A sum of squares for a cluster–Ising model on two tetrahedra that share an edge

Each site has a spin ½ with Pauli matrices X, Y, Z, and a string is a product of these. Enclose the lowest eigenvalue E₀ of
  (a) H = −2X₁Z₂Z₃Z₄ − 2Z₁X₂Z₃Z₄ − 2Z₁Z₂X₃Z₄Z₅Z₆ − 2Z₁Z₂Z₃X₄Z₅Z₆ − 2Z₃Z₄X₅Z₆ − 2Z₃Z₄Z₅X₆ − 3X₁X₂ − 3X₁X₃ − 3X₁X₄ − 3X₂X₃ − 3X₂X₄ − 3X₃X₄ − 3X₃X₅ − 3X₃X₆ − 3X₄X₅ − 3X₄X₆ − 3X₅X₆
  (b) H = −X₁Z₂Z₃Z₄ − Z₁X₂Z₃Z₄ − 3Z₁Z₂X₃Z₄Z₅Z₆ − 3Z₁Z₂Z₃X₄Z₅Z₆ − Z₃Z₄X₅Z₆ − Z₃Z₄Z₅X₆ − X₁X₂ + 3X₁X₃ + 3X₁X₄ + 3X₂X₃ + 3X₂X₄ − X₃X₄ + 3X₃X₅ + 3X₃X₆ + 3X₄X₅ + 3X₄X₆ − X₅X₆

Bounds are rounded outwards (lower ones down, upper ones up). Unless stated otherwise, percentages come from the rounded numbers as printed.

(a) Giving each term its own lowest eigenvalue, E₀ ≥ −45. The aim is to write the energy as a constant plus squares A†A, whose means cannot be negative. H is unchanged by the site permutations (1 5 2 6), (1 2) and (3 4). Average the ground state over the group that these generate, and write ≃ between operators that then have equal means. Then H ≃ −8Z₁X₂Z₃Z₄ − 4Z₁Z₂Z₃X₄Z₅Z₆ − 6X₁X₂ − 24X₁X₃ − 3X₃X₄. In A†A, two strings with real coefficients leave a cross term only if they commute, and a relative factor i reverses that. Take
  A₁ = 6 − Z₁Z₂X₃Z₄Z₅Z₆ − 2Z₃Z₄X₅Z₆ − 6X₂X₃
    A₁² = 77 − 12Z₁Z₂X₃Z₄Z₅Z₆ − 24Z₃Z₄X₅Z₆ − 72X₂X₃ + 4Z₁Z₂Y₃Y₅ ≃ 77 − 12Z₁Z₂Z₃X₄Z₅Z₆ − 24Z₁X₂Z₃Z₄ − 72X₁X₃ + 4Z₁Z₂Y₃Y₅
  A₂ = Z₁Z₂Z₃X₄Z₅Z₆ − 4Z₃Z₄X₅Z₆ + 4iZ₃Z₄Y₆
    A₂†A₂ = 33 − 8Z₁Z₂Y₄Y₅ − 32X₅X₆ ≃ 33 − 8Z₁Z₂Y₃Y₅ − 32X₁X₂
Let W = 2A₁² + A₂†A₂, and compare it with the energy term by term:
operator | coefficient in W | in 6H
Z₁X₂Z₃Z₄ | 2·(−24) = −48 | −48
Z₁Z₂Z₃X₄Z₅Z₆ | 2·(−12) = −24 | −24
X₁X₂ | −32 | −36
X₁X₃ | 2·(−72) = −144 | −144
X₃X₄ | 0 | −18
Z₁Z₂Y₃Y₅ | 2·4 − 8 = 0 | 0
1 | 2·77 + 33 = 187 | 0
So 6H ≃ W − 187 − 4X₁X₂ − 18X₃X₄. As ⟨W⟩ ≥ 0 and no string's mean exceeds 1 in size, E₀ ≥ (−187 − 4 − 18)/6 = −209/6 ≥ −34.8334.

For an upper bound, take the uniform mixture with X₁X₂ = X₂X₃ = X₁X₄ = X₄X₆ = X₅X₆ = 1. Only products of the fixed strings have nonzero means, so ⟨X₁Z₂Z₃Z₄⟩ = ⟨Z₁X₂Z₃Z₄⟩ = ⟨Z₁Z₂X₃Z₄Z₅Z₆⟩ = ⟨Z₁Z₂Z₃X₄Z₅Z₆⟩ = ⟨Z₃Z₄X₅Z₆⟩ = ⟨Z₃Z₄Z₅X₆⟩ = 0, ⟨X₁X₃⟩ = ⟨X₂X₄⟩ = ⟨X₃X₄⟩ = ⟨X₃X₅⟩ = ⟨X₃X₆⟩ = ⟨X₄X₅⟩ = 1. This gives ⟨H⟩ = −3 − 3 − 3 − 3 − 3 − 3 − 3 − 3 − 3 − 3 − 3 = −33.

Hence −34.8334 ≤ E₀ ≤ −33, a gap of 5.6% of the trial energy's depth below the spectrum's mean (at 0). Numerically (uncertified) E₀ ≈ −33.6580, so the lower bound has 64% of the slack. Of the unrounded lower bound's slack in the ground state, in shares rounded to add up, the squares in turn hold 79%, 16%, and the leftover terms 5%.

(b) Term by term, E₀ ≥ −37. Average as before. Then H ≃ −4Z₁X₂Z₃Z₄ − 6Z₁Z₂Z₃X₄Z₅Z₆ − 2X₁X₂ + 24X₁X₃ − X₃X₄. Take
  A₁ = 10 − 3Z₁Z₂Z₃X₄Z₅Z₆ − 2Z₃Z₄Z₅X₆ + 4X₁X₄ + 6X₂X₄
    A₁² = 165 − 60Z₁Z₂Z₃X₄Z₅Z₆ − 40Z₃Z₄Z₅X₆ + 80X₁X₄ + 120X₂X₄ + 12Z₁Z₂Y₄Y₆ + 48X₁X₂ ≃ 165 − 60Z₁Z₂Z₃X₄Z₅Z₆ − 40Z₁X₂Z₃Z₄ + 200X₁X₃ + 12Z₁Z₂Y₃Y₅ + 48X₁X₂
  A₂ = 9X₁Z₂Z₃Z₄ − 2Z₁Z₂Z₃X₄Z₅Z₆ − 9iY₂Z₃Z₄
    A₂†A₂ = 166 − 36Y₁Y₄Z₅Z₆ − 162X₁X₂ ≃ 166 − 36Z₁Z₂Y₃Y₅ − 162X₁X₂
Let W = 3A₁² + A₂†A₂:
operator | in W | in 30H
Z₁X₂Z₃Z₄ | 3·(−40) = −120 | −120
Z₁Z₂Z₃X₄Z₅Z₆ | 3·(−60) = −180 | −180
X₁X₂ | 3·48 − 162 = −18 | −60
X₁X₃ | 3·200 = 600 | 720
X₃X₄ | 0 | −30
Z₁Z₂Y₃Y₅ | 3·12 − 36 = 0 | 0
1 | 3·165 + 166 = 661 | 0
So 30H ≃ W − 661 − 42X₁X₂ + 120X₁X₃ − 30X₃X₄. Thus E₀ ≥ (−661 − 42 − 120 − 30)/30 = −853/30 ≥ −28.4334.

For an upper bound, start from the uniform mixture with X₂X₃ = X₁X₄ = X₂X₄ = X₄X₅ = X₄X₆ = −1. With c = cos θ and s = sin θ, U = exp(iθG/2) has U†PU = cP + i·sPG if P anticommutes with G. Apply U in turn for
  G = Z₁Y₂Z₄Z₅Z₆, c₁ = 40/41, s₁ = −9/41
  G = Y₁Z₂Z₃Z₅Z₆, c₂ = 40/41, s₂ = −9/41
Only products of the fixed strings have nonzero means in the starting state, so ⟨X₁Z₂Z₃Z₄⟩ = ⟨Z₁X₂Z₃Z₄⟩ = ⟨Z₃Z₄X₅Z₆⟩ = ⟨Z₃Z₄Z₅X₆⟩ = 0, ⟨Z₁Z₂X₃Z₄Z₅Z₆⟩ = −s₁ = 9/41, ⟨Z₁Z₂Z₃X₄Z₅Z₆⟩ = −s₂ = 9/41, ⟨X₁X₂⟩ = ⟨X₅X₆⟩ = 1, ⟨X₁X₃⟩ = ⟨X₂X₃⟩ = ⟨X₃X₅⟩ = ⟨X₃X₆⟩ = −c₁ = −40/41, ⟨X₁X₄⟩ = ⟨X₂X₄⟩ = ⟨X₄X₅⟩ = ⟨X₄X₆⟩ = −c₂ = −40/41, ⟨X₃X₄⟩ = c₁c₂ = 1600/1681. This gives ⟨H⟩ = −3·(9/41) − 3·(9/41) − 1 + 3·(−40/41) + 3·(−40/41) + 3·(−40/41) + 3·(−40/41) − 1600/1681 + 3·(−40/41) + 3·(−40/41) + 3·(−40/41) + 3·(−40/41) − 1 ≤ −27.6835.

Hence −28.4334 ≤ E₀ ≤ −27.6835, a gap of 2.7% of the trial energy's depth below the spectrum's mean (at 0). Numerically E₀ ≈ −27.7966, so the lower bound has 85% of the slack. The squares hold 52%, 20%, and the leftover terms 28%.